Anisotropic four-photon Rabi model with a Kerr term: which of two sectors lies lower

A doublet (σz = ±1, σ₊ = σ₋† = |↑⟩⟨↓|) couples to an untruncated oscillator a. In units of a's quantum,
H = a†a + σz + 0.1a†²a² + 0.02(a⁴σ₊ + a†⁴σ₋) + 0.05(a†⁴σ₊ + a⁴σ₋).
E₁ is the lowest energy among the states that H connects to |0,↓⟩ (no quanta), and E₂ the same for |1,↓⟩. Enclose E₂ − E₁.

Bounds are rounded outwards (lower ones down, upper ones up), and pivots are rounded down. Gaps come from the printed numbers.

First sector. a⁴σ₊ annihilates |0,↓⟩, and a†⁴σ₊ and a†⁴σ₋ alternately generate |0,↓⟩, |4,↑⟩, |8,↓⟩, |12,↑⟩, |16,↓⟩, …. In this chain d(n) = ⟨n|H|n⟩ and β(n) = ⟨n−1|H|n⟩², counting sites from 0.
|8j,↓⟩: d(2j) = 8j − 1 + 0.1(8j)(8j−1) = 6.4j² + 7.2j − 1, β(2j) = 0.0004(8j)(8j−1)(8j−2)(8j−3).
|8j+4,↑⟩: d(2j+1) = (8j+4) + 1 + 0.1(8j+4)(8j+3) = 6.4j² + 13.6j + 6.2, β(2j+1) = 0.0025(8j+4)(8j+3)(8j+2)(8j+1).
Thus d = −1, 6.2, 12.6, 26.2, 39, 59, 78.2, 104.6, … and β = 0, 0.06, 0.672, 29.7, 17.472, 290.7, 102.0096, 1228.5, ….

Second sector. a⁴σ₊ annihilates |1,↓⟩, and a†⁴σ₊ and a†⁴σ₋ alternately generate |1,↓⟩, |5,↑⟩, |9,↓⟩, |13,↑⟩, |17,↓⟩, ….
|8j+1,↓⟩: d(2j) = (8j+1) − 1 + 0.1(8j+1)(8j) = 6.4j² + 8.8j, β(2j) = 0.0004(8j+1)(8j)(8j−1)(8j−2).
|8j+5,↑⟩: d(2j+1) = (8j+5) + 1 + 0.1(8j+5)(8j+4) = 6.4j² + 15.2j + 8, β(2j+1) = 0.0025(8j+5)(8j+4)(8j+3)(8j+2).
Thus d = 0, 8, 15.2, 29.6, 43.2, 64, 84, 111.2, … and β = 0, 0.3, 1.2096, 42.9, 22.848, 359.1, 121.44, 1425.06, ….

In the first sector, ψ = (50, −2) has Σψ² = 2504 and Σdψ² = −2500 + 24.8 = −2475.2, and the links subtract 2(100√0.06) ≥ 48.9, so ⟨H⟩ ≤ (−2475.2 − 48.9)/2504 ≤ −1.008. For any weight q > 0, a link can lower the energy by at most qψ(n)² + (β/q)ψ(n−1)², by a completed square. So H ≥ diag R, with R(n) = d(n) − q(n) − β(n+1)/q(n+1) and q(0) = 0. In the second sector, q(2j) = 0.064(8j+1)(8j) and q(2j+1) = 0.08(8j+5)(8j+4) give
R(2j) = 6.4j² + 8.8j − 0.064(8j+1)(8j) − 0.03125(8j+3)(8j+2) = 0.304j² + 7.038j − 0.1875,
R(2j+1) = 6.4j² + 15.2j + 8 − 0.08(8j+5)(8j+4) − 0.00625(8j+7)(8j+6) = 0.88j² + 8.79j + 6.1375.
Beyond site 3, R(n) ≥ R(4) = 15.1045 ≥ x = −0.039, so there the pivots of H − x, eliminated inwards by p(n) = d(n) − x − β(n+1)/p(n+1), are at least q(n). From q(4) = 17.408, rounding down:
p(3): 29.639 − 22.848/17.408 → 28.326
p(2): 15.239 − 42.9/28.326 → 13.724
p(1): 8.039 − 1.2096/13.724 → 7.95
p(0): 0.039 − 0.3/7.95 → 0.001
All are positive, so E₂ ≥ −0.039 > −1.008 ≥ E₁.

Conversely, for E₂, ψ = (50, −3) has Σψ² = 2509 and Σdψ² = 72 = 72, and the links subtract 2(150√0.3) ≥ 164.3, so ⟨H⟩ ≤ (72 − 164.3)/2509 ≤ −0.036. For E₁, q(2j) = 0.064(8j)(8j−1) and q(2j+1) = 0.08(8j+4)(8j+3) give
R(2j) = 6.4j² + 7.2j − 1 − 0.064(8j)(8j−1) − 0.03125(8j+2)(8j+1) = 0.304j² + 6.962j − 1.0625,
R(2j+1) = 6.4j² + 13.6j + 6.2 − 0.08(8j+4)(8j+3) − 0.00625(8j+6)(8j+5) = 0.88j² + 8.57j + 5.0525.
Beyond site 3, R(n) ≥ R(4) = 14.0775 ≥ x = −1.01, and from q(4) = 15.36:
p(3): 27.21 − 17.472/15.36 → 26.072
p(2): 13.61 − 29.7/26.072 → 12.47
p(1): 7.21 − 0.672/12.47 → 7.156
p(0): 0.01 − 0.06/7.156 → 0.001
Hence 0.969 ≤ E₂ − E₁ ≤ −0.036 + 1.01 = 0.974.

With more digits, and the two gaps' sum relative to the splitting of about 0.971:
last site kept | E₁ | E₂ | both gaps/splitting | decided | time
1 | [−1.00855, −1.00832] | [−0.0386, −0.0373] | 0.0016 | yes | 10 ms
2 | [−1.008397, −1.008381] | [−0.03781, −0.03769] | 1.4e-4 | yes | 9 ms
3 | [−1.00838634, −1.00838609] | [−0.0377378, −0.0377357] | 2.4e-6 | yes | 10 ms
So 0.9706482 ≤ E₂ − E₁ ≤ 0.9706507 from the last row, against 1 without the coupling. The last row's upper states have ⟨a†a⟩ ≈ 0.00473 and ⟨σz⟩ ≈ −0.998, against ⟨a†a⟩ ≈ 1.02 and ⟨σz⟩ ≈ −0.991 (uncertified).

With the couplings scaled by λ:
λ | E₂ − E₁
0.25 | [0.998, 0.999]
0.5 | [0.992, 0.993]
0.75 | [0.983, 0.984]
1 | [0.970, 0.971]
1.25 | [0.953, 0.954]